Three Coulomb attractions of strengths 1, 1 and 3 between masses 1, 4 and 6

In the 3D continuum (ħ = 1), three particles with masses 1, 4 and 6 have
H = p₁²/2 + p₂²/8 + p₃²/12 − 1/r₁₂ − 1/r₁₃ − 3/r₂₃.
E is the bottom of the spectrum at zero total momentum.

Final and intermediate bounds are rounded outwards (lower ones down, upper ones up), with their coefficients rounded in the safe direction and the minima after the result to the nearest. Gaps come from the printed bounds.

1. Pairs. If the momentum k is conjugate to a separation r, then ak² − g/r is a hydrogen atom, so at least −g²/(4a). A sum of such terms is at least the sum of their minima. If each particle splits its kinetic energy equally among its pairs, they get a = 5/16, 7/24, 5/48, and E ≥ −(1/(5/16) + 1/(7/24) + 9/(5/48))/4 = −814/35 ≥ −23.26.

2. Pairs at zero total momentum. Each of these momenta is conjugate to its pair's separation, and is squared using p₁ + p₂ + p₃ = 0:
k₁₂ = 0.97p₁ − 0.03p₂, k₁₂² = 0.97p₁² + 0.03p₂² − 0.0291p₃²
k₁₃ = p₁, k₁₃² = p₁²
k₂₃ = 0.56p₂ − 0.44p₃, k₂₃² = −0.2464p₁² + 0.56p₂² + 0.44p₃²
The kinetic energy is at least 0.282k₁₂² + 0.277k₁₃² + 0.208k₂₃², term by term:
p₁²: 0.97·0.282 + 0.277 − 0.2464·0.208 ≤ 1/2
p₂²: 0.03·0.282 + 0.56·0.208 ≤ 1/8
p₃²: −0.0291·0.282 + 0.44·0.208 ≤ 1/12
So E ≥ −(1/0.282 + 1/0.277 + 9/0.208)/4 ≥ −12.61.

3. Local energy. The positive ψ = exp(−0.8r₁₂ − 6r₁₃/7 − 7.2r₂₃) cancels every 1/r, and by Barta's inequality E is at least the least value of
Hψ/ψ = −0.4 − 3/7 − 10.8 − (24/35)·cos θ₁ − 1.44·cos θ₂ − (36/35)·cos θ₃,
where θᵢ is the triangle's angle at i. With unit vectors eᵢ along the opposite sides, taken round the triangle, Σ wᵢ cos θᵢ = w₁w₂w₃(Σ 1/wᵢ² − |Σ eᵢ/wᵢ|²)/2. Dropping the square leaves (1.44·(36/35)/(24/35) + 1.44·(24/35)/(36/35) + (36/35)·(24/35)/1.44)/2 = 2211/1225. So E ≥ −13.44.

4. A trial state. Any state's mean energy bounds E from above. Put r₁₂ = x + y, r₁₃ = x + z, r₂₃ = y + z, with volume r₁₂r₁₃r₂₃ dx dy dz. For the weight exp(−αx − βy − γz), let Π = αβγ. In units of 1/Π³, the overlap (the integral of 1) is 2(α + β + γ)(αβ + αγ + βγ) − 4Π, and the integral of 1/r₁₂ is 2α²β² + (α + β + γ)Π. By parts, ψ = e^(−F) has ⟨p²⟩ = ⟨∇²F⟩/2. Take ψ = exp(−r₁₂/2 − r₁₃/2 − 4r₂₃).
ψ² has (α, β, γ) = (2, 9, 9), Π = 162 and overlap 2·20·117 − 4·162 = 4032. 1/r₁₂ gives 2·18² + 3240 = 3888, 1/r₁₃ gives 2·18² + 3240 = 3888 and 1/r₂₃ gives 2·81² + 3240 = 16362.
Then p₁² gives (1/2)·3888 + (1/2)·3888 = 3888, p₂² gives (1/2)·3888 + 4·16362 = 67392 and p₃² gives (1/2)·3888 + 4·16362 = 67392. The kinetic energy is (1/2)·3888 + (1/8)·67392 + (1/12)·67392 = 15984 and the net attraction is 3888 + 3888 + 3·16362 = 56862.
Multiplying the exponents by λ gives ⟨H⟩ ≤ 3.9643λ² − 14.102λ. At λ ≈ 1.779, E ≤ −14.102²/(4·3.9643) ≤ −12.54.

Result: −12.61 ≤ E ≤ −12.54. Relative to the trial state's total binding, 12.54, the gaps are 85.5% (equal shares), 0.56% (tuned shares) and 7.2% (local energy). A large basis gives −12.55 (uncertified), 0.06 above the lower bound and 0.01 below the upper.

Since ⟨k²⟩ ≥ ⟨1/r⟩², step 2 also shows that the true ground state has Σ a(⟨1/r⟩ − g/(2a))² ≤ 12.61 − 12.54 = 0.07. Hence
⟨1/r₁₂⟩ lies within √(0.07/0.282) of 1/(2·0.282), so between 1.27 and 2.28; the trial state has 1.72.
⟨1/r₁₃⟩ lies within √(0.07/0.277) of 1/(2·0.277), so between 1.30 and 2.31; the trial state has 1.72.
⟨1/r₂₃⟩ lies within √(0.07/0.208) of 3/(2·0.208), so between 6.63 and 7.80; the trial state has 7.22.

Second case. Three particles with masses 1, 4 and 6 have
H = p₁²/2 + p₂²/8 + p₃²/12 − 1/r₁₂ − 1/r₁₃ − 4/r₂₃.

1. Pairs. If each particle splits its kinetic energy equally among its pairs, they get a = 5/16, 7/24, 5/48, and E ≥ −(1/(5/16) + 1/(7/24) + 16/(5/48))/4 = −1402/35 ≥ −40.06.

2. Pairs at zero total momentum.
k₁₂ = p₁, k₁₂² = p₁²
k₁₃ = 0.986p₁ − 0.014p₃, k₁₃² = 0.986p₁² − 0.013804p₂² + 0.014p₃²
k₂₃ = 0.62p₂ − 0.38p₃, k₂₃² = −0.2356p₁² + 0.62p₂² + 0.38p₃²
The kinetic energy is at least 0.256k₁₂² + 0.297k₁₃² + 0.208k₂₃², term by term:
p₁²: 0.256 + 0.986·0.297 − 0.2356·0.208 ≤ 1/2
p₂²: −0.013804·0.297 + 0.62·0.208 ≤ 1/8
p₃²: 0.014·0.297 + 0.38·0.208 ≤ 1/12
So E ≥ −(1/0.256 + 1/0.297 + 16/0.208)/4 ≥ −21.05.

3. Local energy. The positive ψ = exp(−0.8r₁₂ − 6r₁₃/7 − 9.6r₂₃) cancels every 1/r, and by Barta's inequality E is at least the least value of
Hψ/ψ = −0.4 − 3/7 − 19.2 − (24/35)·cos θ₁ − 1.92·cos θ₂ − (48/35)·cos θ₃,
where θᵢ is the triangle's angle at i. With unit vectors eᵢ along the opposite sides, taken round the triangle, Σ wᵢ cos θᵢ = w₁w₂w₃(Σ 1/wᵢ² − |Σ eᵢ/wᵢ|²)/2. Here that vector's length is at least 35/24 − 25/48 − 35/48 ≥ 0, so the cosine terms are largest on a line with particle 1 in the middle, where they give 1.92 + 48/35 − 24/35 = 456/175. So E ≥ −22.64.

4. A trial state. Take ψ = exp(−r₁₂/2 − r₁₃/2 − 5r₂₃).
ψ² has (α, β, γ) = (2, 11, 11), Π = 242 and overlap 2·24·165 − 4·242 = 6952. 1/r₁₂ gives 2·22² + 5808 = 6776, 1/r₁₃ gives 2·22² + 5808 = 6776 and 1/r₂₃ gives 2·121² + 5808 = 35090.
Then p₁² gives (1/2)·6776 + (1/2)·6776 = 6776, p₂² gives (1/2)·6776 + 5·35090 = 178838 and p₃² gives (1/2)·6776 + 5·35090 = 178838. The kinetic energy is (1/2)·6776 + (1/8)·178838 + (1/12)·178838 = 487751/12 and the net attraction is 6776 + 6776 + 4·35090 = 153912.
Multiplying the exponents by λ gives ⟨H⟩ ≤ 5.8467λ² − 22.139λ. At λ ≈ 1.893, E ≤ −22.139²/(4·5.8467) ≤ −20.95.

Result: −21.05 ≤ E ≤ −20.95. Relative to the trial state's total binding, 20.95, the gaps are 91.2% (equal shares), 0.48% (tuned shares) and 8.1% (local energy). A large basis gives −20.97 (uncertified).

Since ⟨k²⟩ ≥ ⟨1/r⟩², step 2 also shows that the true ground state has Σ a(⟨1/r⟩ − g/(2a))² ≤ 21.05 − 20.95 = 0.1. Hence
⟨1/r₁₂⟩ lies within √(0.1/0.256) of 1/(2·0.256), so between 1.32 and 2.58; the trial state has 1.85.
⟨1/r₁₃⟩ lies within √(0.1/0.297) of 1/(2·0.297), so between 1.10 and 2.27; the trial state has 1.85.
⟨1/r₂₃⟩ lies within √(0.1/0.208) of 4/(2·0.208), so between 8.92 and 10.31; the trial state has 9.55.

Third case. Three particles with masses 1, 4 and 6 have
H = p₁²/2 + p₂²/8 + p₃²/12 − 1/r₁₂ − 2/r₁₃ − 1/r₂₃.

1. Pairs. If each particle splits its kinetic energy equally among its pairs, they get a = 5/16, 7/24, 5/48, and E ≥ −(1/(5/16) + 4/(7/24) + 1/(5/48))/4 = −232/35 ≥ −6.629.

2. Pairs at zero total momentum.
k₁₂ = 2p₁/3 − p₂/3, k₁₂² = 2p₁²/3 + p₂²/3 − 2p₃²/9
k₁₃ = 5p₁/6 − p₃/6, k₁₃² = 5p₁²/6 − 5p₂²/36 + p₃²/6
k₂₃ = 5p₂/8 − 3p₃/8, k₂₃² = −15p₁²/64 + 5p₂²/8 + 3p₃²/8
The kinetic energy is at least 75k₁₂²/304 + 0.45k₁₃² + 16k₂₃²/95, term by term:
p₁²: (2/3)(75/304) + (5/6)·0.45 − (15/64)(16/95) = 1/2
p₂²: (1/3)(75/304) − (5/36)·0.45 + (5/8)(16/95) = 1/8
p₃²: −(2/9)(75/304) + (1/6)·0.45 + (3/8)(16/95) = 1/12
So E ≥ −(1/(75/304) + 4/0.45 + 1/(16/95))/4 ≥ −4.720.

3. Local energy. The positive ψ = exp(−0.8r₁₂ − 12r₁₃/7 − 2.4r₂₃) cancels every 1/r, and by Barta's inequality E is at least the least value of
Hψ/ψ = −0.4 − 12/7 − 1.2 − (48/35)·cos θ₁ − 0.48·cos θ₂ − (24/35)·cos θ₃,
where θᵢ is the triangle's angle at i. Dropping the square leaves ((48/35)·(24/35)/0.48 + (48/35)·0.48/(24/35) + (24/35)·0.48/(48/35))/2 = 387/245. So E ≥ −4.894.

4. A trial state. Take ψ = exp(−3r₁₂/2 − 3r₁₃ − 5r₂₃).
ψ² has (α, β, γ) = (9, 13, 16), Π = 1872 and overlap 2·38·469 − 4·1872 = 28156. 1/r₁₂ gives 2·117² + 71136 = 98514, 1/r₁₃ gives 2·144² + 71136 = 112608 and 1/r₂₃ gives 2·208² + 71136 = 157664.
Then p₁² gives (3/2)·98514 + 3·112608 = 485595, p₂² gives (3/2)·98514 + 5·157664 = 936091 and p₃² gives 3·112608 + 5·157664 = 1126144. The kinetic energy is (1/2)·485595 + (1/8)·936091 + (1/12)·1126144 = 10887701/24 and the net attraction is 98514 + 2·112608 + 157664 = 481394.
Multiplying the exponents by λ gives ⟨H⟩ ≤ 16.113λ² − 17.097λ. At λ ≈ 0.5305, E ≤ −17.097²/(4·16.113) ≤ −4.535.

Result: −4.720 ≤ E ≤ −4.535. Relative to the trial state's total binding, 4.535, the gaps are 46.2% (equal shares), 4.1% (tuned shares) and 7.9% (local energy). A large basis gives −4.542 (uncertified).

In the trial state at λ = 0.5305, ⟨p₁²⟩ ≈ 4.8537, ⟨p₂²⟩ ≈ 9.3566 and ⟨p₃²⟩ ≈ 11.256. The pair terms of step 2 then average:
12: (75/304)·3.8533 − 1.8561 ≈ −0.905, against the minimum −1.013
13: 0.45·4.6212 − 2·2.1217 ≈ −2.164, against the minimum −2.222
23: (16/95)·8.9313 − 2.9706 ≈ −1.466, against the minimum −1.484